Free energy of a lattice gas with plaquette interactions

Each site of the infinite square lattice is empty (0) or occupied (1). Every 2×2 block has Boltzmann weight 1 with no particle, one particle or just an adjacent pair; 2 with three particles; and is otherwise forbidden. Bound κ = lim Z^(1/N), where Z sums these weights on a rectangle of N sites with free boundaries. The free energy per site is −kT ln κ.

Bounds are rounded outwards (lower ones down, upper ones up). Gaps and percentages come from the printed numbers.

Let λₙ and μₙ be the growth factors of Z per row on an open strip and on a cylinder, with rows of n sites. Building Z column by column instead uses a matrix S that is symmetric, because the weights are mirror symmetric. Rayleigh's principle for S, with half of a strip as trial vector, gives κ^(n−m) ≥ λₙ/λₘ for odd m < n, and tr Sⁿ gives κⁿ ≤ μₙ for even n (Calkin–Wilf).

Each growth factor is the top eigenvalue of a transfer matrix T. Rows equivalent under spatial symmetry form one class. Entry (i, j) sums the weights of all rows of class j that can follow one of class i. Rows that are forbidden, or that nothing can follow, are left out.

Strip of 1, on 0, 1: T = [1 1; 1 1], so λ₁ = 2.
Strip of 2, on 00, 01, 11: T = [1 2 1; 1 1 2; 1 4 0] has the characteristic factor x³ − 2x² − 10x + 1, so λ₂ ≈ 4.2812.
Cylinder of 2, joined both ways round, on 00, 01, 11: T = [1 2 1; 1 1 4; 1 8 0] has the characteristic factor x³ − 2x² − 34x + 17, so μ₂ ≈ 6.6975.
Strip of 3, on 000, 001, 010, 011, 101, 111: T = [1 2 1 2 1 1; 1 2 0 2 1 2; 1 0 1 4 0 4; 1 2 2 4 0 0; 1 2 0 0 1 4; 1 4 4 0 4 0] maps (36, 37, 51, 39, 41, 59) to (339, 347, 479, 368, 387, 552), so 552/59 ≤ λ₃ ≤ 387/41. Numerically, λ₃ ≈ 9.3976.
Cylinder of 3, on 000, 001, 011, 111: T = [1 3 3 1; 1 1 4 4; 1 4 0 0; 1 12 0 0] maps (31, 43, 22, 59) to (285, 398, 203, 547), so 285/31 ≤ μ₃ ≤ 547/59. Numerically, μ₃ ≈ 9.2517.
Strip of 4, on 0000, 0001, 0010, 0011, 0101, 0110, 0111, 1001, 1011, 1111: T = [1 2 2 2 2 1 2 1 2 1; 1 2 1 3 1 0 2 1 3 2; 1 1 1 2 1 2 6 0 2 4; 1 3 2 0 2 4 4 2 0 0; 1 1 1 2 1 0 4 0 2 8; 1 0 4 8 0 0 0 0 0 0; 1 2 6 4 4 0 0 0 8 0; 1 2 0 4 0 0 0 1 4 4; 1 3 2 0 2 0 8 2 0 0; 1 4 8 0 16 0 0 4 0 0] maps (26, 27, 37, 27, 43, 19, 40, 28, 31, 59) to (542, 560, 763, 559, 881, 390, 830, 576, 643, 1230), so 881/43 ≤ λ₄ ≤ 1230/59. Numerically, λ₄ ≈ 20.688.
Cylinder of 4, on 0000, 0001, 0011, 0101, 0111, 1111: T = [1 4 4 2 4 1; 1 2 4 1 8 4; 1 4 8 0 0 0; 1 2 0 1 8 16; 1 8 0 4 16 0; 1 16 0 32 0 0] maps (46, 72, 16, 161, 98, 220) to (1332, 2079, 462, 4655, 2834, 6350), so 6350/220 ≤ μ₄ ≤ 1332/46. Numerically, μ₄ ≈ 28.895.
Cylinder of 6, on 000000, 000001, 000011, 000101, 000111, 001001, 001011, 001111, 010101, 010111, 011011, 011111, 111111: T = [1 6 6 6 6 3 12 6 2 6 3 6 1; 1 4 6 3 9 1 10 12 1 9 4 16 4; 1 6 9 4 8 4 12 8 0 0 0 0 0; 1 3 4 3 8 0 4 16 1 8 4 36 16; 1 9 8 8 8 4 16 0 4 16 16 16 0; 1 2 8 0 8 1 8 8 0 8 8 32 16; 1 5 6 2 8 2 12 24 0 0 0 0 0; 1 12 8 16 0 4 48 16 0 0 0 0 0; 1 3 0 3 12 0 0 0 1 12 0 48 64; 1 9 0 8 16 4 0 0 4 32 0 64 0; 1 8 0 8 32 8 0 0 0 0 0 0 0; 1 16 0 36 16 16 0 0 16 64 0 0 0; 1 24 0 96 0 48 0 0 128 0 0 0 0] maps (29, 44, 14, 86, 52, 79, 14, 26, 201, 105, 25, 119, 291) to (3878, 5860, 1871, 11444, 6969, 10548, 1871, 3449, 26840, 14041, 3365, 15861, 38861), so 3449/26 ≤ μ₆ ≤ 3365/25. Numerically, μ₆ ≈ 133.47.

Each eigenvalue lies between a Rayleigh quotient and the largest ratio (Tv)ᵢ/vᵢ of a positive vector (Collatz–Wielandt), and what follows uses those enclosures unrounded, or the exact values. The table skips some odd n, takes the best m, and gives the least gap so far in ln κ over the estimated entropy, Δ ≈ 0.31 per site.
n | m | κ ≥ | κ ≤ | gap/Δ | time
2 | 1 | 2.1406 | 2.5880 | 61% | <0.01 s
3 | 1 | 2.1676 | – | 57% | <0.01 s
4 | 3 | 2.2014 | 2.3185 | 17% | <0.01 s
5 | 3 | 2.2093 | – | 16% | <0.01 s
6 | 5 | 2.2150 | 2.2607 | 6.6% | <0.01 s
8 | 7 | 2.2192 | 2.2411 | 3.2% | <0.01 s
10 | 7 | 2.2214 | 2.2330 | 1.7% | 0.02 s
12 | 9 | 2.2224 | 2.2291 | 0.97% | 0.05 s
14 | 11 | 2.2228 | 2.2270 | 0.61% | 0.2 s
15 | 13 | 2.2233 | – | 0.54% | 0.2 s
16 | 11 | 2.2231 | 2.2259 | 0.38% | 1 s

Parity matters here: μ₃^(1/3) = 2.099 is below κ.

Altogether 2.2233 ≤ κ ≤ 2.2259, so 0.7989 ≤ ln κ ≤ 0.8002. Averaging each interaction independently, like Pauling, gives κ ≈ 2 × 17/16 = 2.1250, whose logarithm lies 15% of Δ below the lower bound.